Torsional levels of 2-methylbut-3-yn-2-ol

Let φ be the C(also bonded to C)–C–O–H dihedral angle of 2-methylbut-3-yn-2-ol (SMILES C#CC(C)(C)O). In cm⁻¹, on 2π-periodic functions,

H = −F d²/dφ² + V, F = 20.7, V = 473 − 400 cos φ + 41 cos 2φ + 224 cos 3φ + 13 cos 4φ.

V was fitted to MP2/def2-TZVP energies along a relaxed scan (rms error 5 cm⁻¹), and F to the inverse reduced moment of inertia; the rounded numbers define H. Let E₀ < E₁ < … be the levels whose states are even in φ. Bound the ground level E₀ and the spacings above it, and find what they prove about the shape of 2-methylbut-3-yn-2-ol. All claims are about this model, not about experiment.

Bounds, including derived ones, the tabulated min U and any figure marked "at least", are rounded outwards (lower ones down, upper ones up). Percentages come from the printed numbers.

Between 0° and 180°, V peaks at 0° (351.0) and 131° (905.1). The well at 52° has V = 0.67 and V″ = 2322.8, so its harmonic quantum is √(2·20.7·2322.8) = 310.10 and its harmonic ground level 155.72. The well at 180° has V = 703.00 and V″ = 1244.0, so its harmonic quantum is √(2·20.7·1244.0) = 226.94 and its harmonic ground level 816.47.

For any S(φ), Barta's inequality with exp S gives E₀ ≥ min U, where U = V − 20.7(S″ + S′²). A cosine series S makes U a polynomial in cos φ, whose minimum is checked by Sturm's theorem.

S = 4.19 cos φ − 1.5 cos 2φ gives U ≈ 198.1 − 53.1 cos φ + 98.5 cos 2φ − 36.2 cos 3φ + 106.2 cos 4φ, with the minima 77.8 at 48° and 78.5 at 126°.

S = 1.15 cos φ + 0.113 cos 2φ − 0.68 cos 3φ gives a U with the minima 119.3 at 40°, 119.3 at 71° and 760 at 151°.

S = 3.949 cos φ − 1.6037 cos 2φ − 0.009 cos 3φ − 0.1626 cos 4φ gives a U with the minima 124.5 at 38°, 124.5 at 68° and 124.6 at 144°.

cosines in S | best min U found | distance to the upper bound 137.635926, relative to the zero-point energy 137 | time
1 | 3.7 | 98% | 60 ms
2 | 77.7 | 44% | 90 ms
3 | 119.2 | 13% | 100 ms
4 | 124.4 | 9.7% | 200 ms
6 | 132.7 | 3.6% | 300 ms
8 | 135.5 | 1.6% | 400 ms
12 | 137.14 | 0.36% | 700 ms

Excited levels need another argument. Keep cos mφ for m ≤ M. Within the omitted waves H ≥ 20.7m², and only the first 4 of them couple back, so a finite matrix bounds every level from below. That floor passes E₃ only from m ≈ √(794.3/20.7) = 6.2. The upper ends are Ritz values, and the results after this table use M = 16.

M | E₀ | E₃ | time
6 | [137.1, 138.7] | [790.2, 795.2] | 8 ms
8 | [137.633, 137.651] | [794.15, 794.50] | 7 ms
10 | [137.63582, 137.63639] | [794.2763, 794.2813] | 9 ms
12 | [137.635923, 137.635940] | [794.27700, 794.27711] | 10 ms
14 | [137.635925, 137.635926] | [794.277021, 794.277024] | 10 ms
16 | [137.635925, 137.635926] | [794.277021, 794.277022] | 10 ms

In this table Barta's bound with 4 cosines is passed at M = 6. The lowest harmonic level, 155.72, is too high by at least 18.

With E₁ in [354.1903, 354.1904], the spacing E₁ − E₀ is 216.55 to 216.56. The same truncation works in the other sector, where the bounds are subtracted before rounding. Among sin mφ, the lowest level is 8.1403 to 8.1404 above E₀. E₀ is about 213.4 below the lowest peak, at 0°.

Which levels belong to the well at 180°? A Ritz vector's residual, over the certified distance to the neighbouring levels, bounds the error in any probability (Davis–Kahan), here by 9×10⁻⁵. The weights from 131° to 180°, with its symmetric images, are:

level | energy | weight
E₀ | [137.635925, 137.635926] | ≤ 0.001
E₁ | [354.1903, 354.1904] | ≤ 0.001
E₂ | [578.5583, 578.5584] | ≤ 0.002
E₃ | [794.277021, 794.277022] | [0.873, 0.874]

So E₃ is the first of these levels to lie mostly in that range, and it is below the well's rim, 905.1. That conformer of 2-methylbut-3-yn-2-ol is 656.64 to 656.65 cm⁻¹ above the ground level. Against the well at 52°, the minima alone would say 702.33, and the harmonic levels 660.75.

Gaps and ratios use the printed bounds unless stated. Intermediate decimals and uncertified values are each rounded from full precision.